Certified correlations of the spin-(2, 1, ½) Heisenberg diamond chain

Each cell n ∈ ℤ has spins aₙ, bₙ and cₙ of lengths 2, 1 and ½ (ħ = 1), and

H = Σₙ [aₙ·bₙ + aₙ·cₙ + bₙ·aₙ₊₁ + cₙ·aₙ₊₁ + 2 bₙ·cₙ].

Bound the mean of O = aₙ·cₙ, averaged over n, in every ground state, and then other correlations.

Bounds, including those on probabilities, are rounded outwards (lower ones down, upper ones up). Widths and probabilities come from the printed bounds.

The spectrum of O runs from −1.5 to 1. A matrix-product state of bond dimension χ = 48 has energy at most U = −6.2507 per cell. A ground state of H is a trial state for H + tΣₙO, so if that operator's energy is at least L(t), then t⟨O⟩ ≥ L(t) − U.

For t = −0.5, that operator is the sum of the translates of

K = a₁·b₁ + 0.5 a₁·c₁ + b₁·a₂ + c₁·a₂ + 2 b₁·c₁.

The lowest sectors of K begin at −4.720 for total spin 3/2, −5.9523 for 5/2 and −4.824 for 7/2. So ⟨O⟩ ≤ (−5.953 + 6.2507)/(−0.5) ≤ −0.595.

Averaged over translations, any state's density matrix on the consecutive sites a₁, b₁, c₁, a₂, b₂, c₂, a₃ (written a₁…a₃) has equal marginals on its first and last four spins. Minimizing the energy over all such matrices, at round values of t picked with hindsight from the optimization below, gives:

t | L(t) | ⟨O⟩
−1 | −5.576 | ≤ −0.674
−0.5 | −5.822 | ≤ −0.857
−0.2 | −6.1267 | ≤ −0.620
1 | −7.700 | ≥ −1.450
2 | −9.134 | ≥ −1.442
5 | −13.562 | ≥ −1.463

With t optimized for each side, and shown rounded, the interval closes as follows. Each row rests on separate certificates, which are not printed. Widths are fractions of the operator's spectral range.

best cluster tried of each length, by L(0) | L(0) | best t (lower, upper) | ⟨O⟩ | width | time
a₁…a₂ | −6.50001 | 19, −0.653 | −1.5 to −0.636 | 35% | 0.3 s
c₁…a₃ | −6.50001 | 19, −0.635 | −1.5 to −0.711 | 32% | 0.2 s
a₁…c₂ | −6.50001 | 5.2, −0.706 | −1.485 to −0.712 | 31% | 0.2 s
a₁…a₃ | −6.364 | 1.59, −0.519 | −1.440 to −0.859 | 23% | 2 s

Without any U, a₁…a₃ allows −1.5 to 1; with U = −4.99999 (χ = 1), −1.5 to 0.499; with U = −5.927 (χ = 2), −1.5 to −0.386; with U = −6.189 (χ = 4), −1.470 to −0.750.

The same method bounds other means. The last two columns, from the density matrix that gives L(0) and from the trial state, are uncertified.

operator | spectral range | proved on a₁…a₃ | width | at L(0) | trial state
aₙ·bₙ | 5 | −2.740 to −2.023 | 14% | −2.455 | −2.417
aₙ·cₙ | 2.5 | −1.440 to −0.859 | 23% | −1.227 | −1.208
bₙ·cₙ | 1.5 | 0.405 to 0.5 | 6.3% | 0.500 | 0.500
(aₙ·bₙ)² | 8 | 5.834 to 8.020 | 27% | 7.071 | 6.956
cₙ·bₙ₊₁ | 1.5 | 0.220 to 0.499 | 19% | 0.442 | 0.426
aₙ·aₙ₊₁ | 10 | 3.362 to 3.951 | 5.9% | 3.748 | 3.550
bₙ·bₙ₊₁ | 3 | 0.637 to 0.994 | 12% | 0.884 | 0.852
cₙ·cₙ₊₁ | 1 | 0.103 to 0.25 | 15% | 0.221 | 0.213
aₙ·bₙ₊₁ | 5 | −2.192 to −1.081 | 22% | −1.718 | −1.544

These averages over n have consequences. The spins aₙ and bₙ are entangled for at least some n, as −2.023 < −2, the limit for separable states. The spins aₙ and cₙ add up to 3/2 with mean probability 74.3 to 97.6%. The term 2 bₙ·cₙ has a positive mean energy, at least 0.810.